Choosing moments to bound the energy of [8]dendralene in the Pariser–Parr–Pople model

The molecule is C₁₆H₁₈, with the SMILES C=CC(=C)C(=C)C(=C)C(=C)C(=C)C(=C)C=C. Its 16 carbons, numbered in that order, have one π orbital each, and the 15 bonds are 1–2–3–4, 5–6, 7–8, 9–10, 11–12, 13–14, 15–16, 3–5, 5–7, 7–9, 9–11, 11–13 and 13–15. The Hamiltonian is H = −Σ tᵢⱼhᵢⱼ + U Σ nᵢ↑nᵢ↓ + Σ Vᵢⱼ(nᵢ − 1)(nⱼ − 1), where hᵢⱼ = Σσ (c†ᵢσ cⱼσ + h.c.) hops along a bond. The hopping tᵢⱼ is 2.2 eV on 2–3, 3–5, 5–7, 7–9, 9–11, 11–13 and 13–15, and 2.6 eV on the other bonds, with U = 11.13 eV. The geometry is idealized as flat, with bonds of 1.4 Å and 120° angles; 1–2–3–5, 2–3–5–7, 3–5–7–9, 5–7–9–11, 7–9–11–13, 9–11–13–15 and 11–13–15–16 are trans. The last sum has each pair of atoms once. At r Å apart, Vᵢⱼ is the Mataga–Nishimoto form U/(1 + Ur/14.4) rounded to 0.01 eV, which at the shortest distances gives 5.35 eV at 1.40 Å, 3.87 eV at 2.425 Å and 3.52 eV at 2.80 Å.

E₀ is the lowest energy of this finite lattice model with 16 π electrons. Which of 10 families of constraints raise a lower bound on it most cheaply?

Bounds are rounded outwards (lower ones down, upper ones up), and in the table of candidates, shares between 1.5% and 2% are rounded down. Unless stated otherwise, gaps and percentages come from the printed numbers.

The Hückel levels are ±5.389, ±4.784, ±3.923, ±3.010, ±2.246, ±1.723, ±1.413 and ±1.254 eV, so 16 free electrons close a shell below a gap of 2.508 eV, at a total of −47.48 eV. With the interaction, the best determinant found, which breaks spin symmetry with |n↑ − n↓| up to 0.65, gives E₀ ≤ −24.698 eV, and a matrix-product state of bond dimension 200 gives E₀ ≤ −28.955 eV. Their difference, 4.257 eV, serves as the correlation energy.

A ground state makes the matrix ⟨A†B⟩ positive semidefinite for A, B in any list of operators, and has ⟨A†(Σnᵢ − 16)⟩ = 0, so the least ⟨H⟩ under these conditions is a lower bound. The first list has 1, cᵢσ, nᵢ, nᵢ↑nᵢ↓, cᵢ↑cᵢ↓, the spins Sᵢ and their adjoints. Averaging over spin rotations, particle–hole conjugation and the twofold symmetry of H leaves 300 unknown moments, and the bound is −47.485 eV, which up to rounding is no better than dropping the interaction. No state has the optimal moments found. They make atom 2 empty, single and double with probabilities p₀ = 0.000, p₁ = 1.000 and p₂ = 0.000, for which Cauchy–Schwarz limits √(⟨h₁₂⟩² + ⟨h₂₃⟩²) to √(8p₁)(√p₀ + √p₂) = 0.00, yet they have √(1.857² + 0.731²) = 2.00.

At atom 3 the equations of motion are
  [c₃↑, H] = −2.2c₂↑ − 2.6c₄↑ − 2.2c₅↑ + 11.13n₃↓c₃↑ + φc₃↑,
  [n₃↓c₃↑, H] = 11.13n₃↓c₃↑ + φn₃↓c₃↑ − 2.2(n₃↓c₂↑ − S⁻₃c₂↓ + c†₂↓c₃↑c₃↓) − 2.6(n₃↓c₄↑ − S⁻₃c₄↓ + c†₄↓c₃↑c₃↓) − 2.2(n₃↓c₅↑ − S⁻₃c₅↓ + c†₅↓c₃↑c₃↓),
where φ = 5.35(n₂ − 1) + 5.35(n₄ − 1) + 5.35(n₅ − 1) + 3.87(n₁ − 1) + … is the potential of the other atoms.
They suggest some of these 10 candidates, each taken together with adjoints, spin-rotated images and i ↔ j:
- Hubbard operators: nᵢ↓cᵢ↑ on the 16 atoms
- spin-flip hops: c†ᵢ↑cⱼ↓ on the 15 bonds
- singlet pairs: cᵢ↑cⱼ↓ − cᵢ↓cⱼ↑ on the 15 bonds
- spin-dressed electrons: Sᶻᵢcⱼ↑ + S⁻ᵢcⱼ↓ on the 15 bonds
- pair-dressed holes: c†ⱼ↓cᵢ↑cᵢ↓ on the 15 bonds
- spin twists: Sᵢ×Sⱼ on the 15 bonds
- spin-dressed Hubbard operators: Sᶻᵢ(nⱼ↓ − ½)cⱼ↑ + S⁻ᵢ(nⱼ↑ − ½)cⱼ↓ on the 15 bonds
- distant charge dressings: nᵢcₖ↑ on the 20 pairs i, k two bonds apart
- distant pair dressings: c†ₖ↓cᵢ↑cᵢ↓ on the 20 pairs i, k two bonds apart
- three-site density matrices: ρ ⪰ 0 on the 20 connected triples

Each round tries every candidate left. The table gives the share of the remaining gap that it closes, and in brackets the moments that it adds. Of those that close at least 2% and a third of the round's largest share, the best per added moment is kept. A row ends when its family is kept. We stop after six rounds. Figures for sets whose bounds aren't printed use unrounded values.

candidate | round 1 | round 2 | round 3 | round 4 | round 5 | round 6
Hubbard operators | 80% (92) | 57% (92) | 25% (92)
spin-flip hops | 15% (112) | 56% (112) | 20% (225) | 7% (217) | 8% (177) | 0.4% (177)
singlet pairs | 54% (56)
spin-dressed electrons | 0% (215) | 64% (215) | 43% (215) | 29% (312) | 28% (262)
pair-dressed holes | 59% (197) | 31% (197) | 14% (197) | 7% (302) | 5% (262) | 5% (432)
spin twists | 0% (56) | 44% (56)
spin-dressed Hubbard operators | 0% (235) | 16% (235) | 0% (235) | 10% (312) | 10% (262) | 7% (432)
distant charge dressings | 0% (331) | 4% (331) | 2% (331) | 23% (471) | 8% (451) | 14% (687)
distant pair dressings | 0% (350) | 1% (350) | 1% (350) | 11% (490) | 3% (470) | 1.6% (706)
three-site density matrices | 73% (368) | 62% (358) | 35% (348) | 36% (320)

round | added | moments | largest block | seconds for the kept set | E₀ ≥ | gap/correlation energy
1 | singlet pairs | 356 | 16 | 0.2 | −37.524 | 201%
2 | spin twists | 412 | 16 | 0.2 | −33.721 | 112%
3 | Hubbard operators | 504 | 16 | 0.5 | −32.527 | 84%
4 | three-site density matrices | 824 | 16 | 1.7 | −31.225 | 53%
5 | spin-dressed electrons | 1086 | 31 | 2.4 | −30.580 | 38%
6 | distant charge dressings | 1773 | 51 | 5.6 | −30.356 | 33%

The spin-dressed electrons work together with the singlet pairs: they raise the bound by under 0.001 eV in round 1, but by 5.513 eV in round 2. Once the singlet pairs are in, the gain from pair-dressed holes falls from 10.880 eV to 2.633 eV. Leaving one family out of the final set multiplies its gap by 1.00 (singlet pairs), 1.00 (spin twists), 1.25 (Hubbard operators), 1.34 (three-site density matrices), 1.49 (spin-dressed electrons) and 1.16 (distant charge dressings).

Here are some uncertified moments of the optima found, beside the symmetry-averaged trial state's. Some spin correlations are left out.

moment | round 1 | round 2 | round 6 | trial state
⟨n₁↑n₁↓⟩ | 0.121 | 0.140 | 0.131 | 0.129
⟨n₂↑n₂↓⟩ | 0.135 | 0.156 | 0.150 | 0.146
⟨n₃↑n₃↓⟩ | 0.109 | 0.163 | 0.168 | 0.160
⟨n₄↑n₄↓⟩ | 0.085 | 0.137 | 0.129 | 0.128
⟨n₅↑n₅↓⟩ | 0.109 | 0.161 | 0.171 | 0.160
⟨n₆↑n₆↓⟩ | 0.094 | 0.132 | 0.128 | 0.127
⟨n₇↑n₇↓⟩ | 0.105 | 0.159 | 0.172 | 0.160
⟨h₁₂⟩ | 1.633 | 1.617 | 1.651 | 1.663
⟨h₂₃⟩ | 1.077 | 0.849 | 0.665 | 0.608
⟨h₃₄⟩ | 1.403 | 1.525 | 1.549 | 1.580
⟨h₃₅⟩ | 0.906 | 0.931 | 0.685 | 0.581
⟨h₅₆⟩ | 1.486 | 1.493 | 1.530 | 1.583
⟨h₅₇⟩ | 0.939 | 0.916 | 0.698 | 0.586
⟨h₇₈⟩ | 1.472 | 1.507 | 1.538 | 1.582
⟨S₁·S₂⟩ | – | – | −0.488 | −0.502
⟨S₂·S₃⟩ | – | – | −0.086 | −0.076
⟨S₃·S₄⟩ | – | – | −0.424 | −0.454
⟨S₃·S₅⟩ | – | – | −0.082 | −0.067
⟨S₅·S₆⟩ | – | – | −0.415 | −0.457
⟨S₅·S₇⟩ | – | – | −0.083 | −0.068

With the multipliers checked in interval arithmetic, the families kept give −30.356 ≤ E₀ ≤ −28.955 eV.